The equation of state of the ionic t–V model on the honeycomb lattice

Spinless fermions move on an infinite two-dimensional lattice with sites A and B in each cell. Each cell's bonds, with the far end's cell offset in brackets, are A–B, B–A(1,0), B–A(0,1). Each site has three bonds.

  H = Σ_bonds [−t T_ij + V n_i n_j] + Σ_sites ε n_i,

with T_ij = c†_i c_j + h.c. and n_i = c†_i c_i. Here t = 1 and V = 1; ε = 0.25 on A; ε = −0.25 on B. Let e(n) be the ground-state energy per site at n fermions per site. What do bounds on it prove about the chemical potential, the charge gap at n = 1/2 and phase separation?

Bounds are rounded outwards (lower ones down, upper ones up), the lines' intercepts down and trial values Φ up. Percentages come from the printed numbers.

Lower bounds come from Anderson's argument. In a symmetry-averaged state equivalent terms have equal means, so one cell of H − μ Σ n_i has the same mean as any cluster operator h with the same total coefficient for each type of term. That mean is at least the lowest level of h over all particle numbers. The coefficients are optimized on the sites A01 B01 A02 B10 A11 B11, and then on B00 A01 B01 A02 B02 A10 B10 A11 B11 A12 A20 B20 A21, there with T_ij and n_i n_j allowed on further pairs, in 3 s a point. Sites are named by position, so B10 is site B of cell (1,0). Upper bounds are from mean-field states or strips in matrix-product states of bond dimension up to 64. The gap between the two is given relative to the energy that the upper bound gains over uncorrelated sites, filled at random so as to minimize just the on-site terms.

At n = 1/2, with sites numbered from 1 as listed, the coefficients on six sites, at μ = 1.47, round to
  h = −0.92(T_12 + T_23)/2 − 0.95 T_25 − 1.13(T_45 + T_56)/2 + 0.76(n_1 n_2 + n_2 n_3)/2 + 1.21 n_2 n_5 + 1.03(n_4 n_5 + n_5 n_6)/2 − 0.49(n_1 + n_3)/2 − 0.73 n_5 − 1.3 n_2 − 0.42(n_4 + n_6)/2.
With 0, 1, 2, … fermions the lowest levels are about 0.00, −2.25, −2.754, −2.778, −2.777, −2.34, 0.06. The proved minimum gives e ≥ [−2.7783 + 1.47]/2 ≥ −0.655. A separate certificate, not shown, has less rounded coefficients, and its own minimum over all particle numbers gives −0.654.

The table's other lower bounds, including all those on 13 sites, come from separate certificates that are not shown. Unless stated otherwise, what follows uses the better lower bound in each row. Each certificate holds at every density, as a line of slope μ below e(n).
n | lower bound, 6 sites | lower bound, 13 sites | upper bound | uncorrelated sites | gap | the better bound's line
1/6 | −0.502 | −0.422 | −0.394 | −0.042 | 8.0% | −0.112 − 1.865n
1/4 | −0.641 | −0.558 | −0.507 | −0.063 | 11% | −0.209 − 1.399n
1/3 | −0.729 | −0.628 | −0.566 | −0.083 | 13% | −0.475 − 0.461n
1/2 | −0.654 | −0.599 | −0.564 | −0.125 | 8.0% | −1.513 + 1.827n
2/3 | −0.229 | −0.126 | −0.066 | 0.417 | 12% | −2.425 + 3.448n
3/4 | 0.109 | 0.192 | 0.243 | 0.688 | 11% | −3.12 + 4.416n
5/6 | 0.498 | 0.579 | 0.606 | 0.958 | 7.7% | −3.475 + 4.864n
Exactly, e(0) = 0 and e(1) = 1.5.

Since e is convex, its slopes on either side of n lie between those of any chords to a lower and a higher density. The best chords give:
  n = 1/6: μ ≥ (−0.422 − 0)/(1/6) ≥ −2.54 and μ ≤ (−0.507 + 0.422)/(1/12) ≤ −1.02
  n = 1/4: μ ≥ (−0.558 + 0.394)/(1/12) ≥ −1.97 and μ ≤ (−0.566 + 0.558)/(1/12) ≤ −0.09
  n = 1/3: μ ≥ (−0.628 + 0.394)/(1/6) ≥ −1.41 and μ ≤ (−0.564 + 0.628)/(1/6) ≤ 0.39
  n = 1/2: μ ≥ (−0.599 + 0.566)/(1/6) ≥ −0.20 and μ ≤ (−0.066 + 0.599)/(1/6) ≤ 3.20
  n = 2/3: μ ≥ (−0.126 + 0.564)/(1/6) ≥ 2.62 and μ ≤ (0.606 + 0.126)/(1/6) ≤ 4.40
  n = 3/4: μ ≥ (0.192 + 0.066)/(1/12) ≥ 3.09 and μ ≤ (0.606 − 0.192)/(1/12) ≤ 4.97
  n = 5/6: μ ≥ (0.579 − 0.243)/(1/12) ≥ 4.03 and μ ≤ (1.5 − 0.579)/(1/6) ≤ 5.53
The charge gap at n = 1/2, the jump of the slope, is at most 3.20 + 0.20 = 3.4. Chords cannot show that it is positive.

If two densities coexist, e is linear between them. That rules out these pairs, and any that enclose them:
  0 and 1/4: mixed with weights 1/3 and 2/3, they have energy at least −0.372, but e(1/6) ≤ −0.394;
  1/6 and 1/2: mixed with weights 1/2 and 1/2, they have energy at least −0.511, but e(1/3) ≤ −0.566;
  1/3 and 2/3: mixed with weights 1/2 and 1/2, they have energy at least −0.377, but e(1/2) ≤ −0.564;
  1/2 and 5/6: mixed with weights 1/2 and 1/2, they have energy at least −0.010, but e(2/3) ≤ −0.066;
  3/4 and 1: mixed with weights 2/3 and 1/3, they have energy at least 0.628, but e(5/6) ≤ 0.606.

At a given μ the density minimizes e − μn. A line a + sn and a trial value Φ of e − μn then require a + (s − μ)n ≤ Φ.
  At μ = −0.5 the state with n = 1/3 reaches −0.399, so n ≥ (−0.399 + 0.209)/(−1.399 + 0.5) ≥ 0.21 and n ≤ (−0.399 + 1.513)/(1.827 + 0.5) ≤ 0.48.
  At μ = 1 the state with n = 1/2 reaches −1.064, so n ≥ (−1.064 + 0.475)/(−0.461 − 1) ≥ 0.40 and n ≤ (−1.064 + 1.513)/(1.827 − 1) ≤ 0.55.
  At μ = 2 the state with n = 1/2 reaches −1.564, so n ≥ (−1.564 + 0.475)/(−0.461 − 2) ≥ 0.44 and n ≤ (−1.564 + 2.425)/(3.448 − 2) ≤ 0.60.
  At μ = 3.5 the state with n = 2/3 reaches −2.399, so n ≥ (−2.399 + 1.513)/(1.827 − 3.5) ≥ 0.52 and n ≤ (−2.399 + 3.120)/(4.416 − 3.5) ≤ 0.79.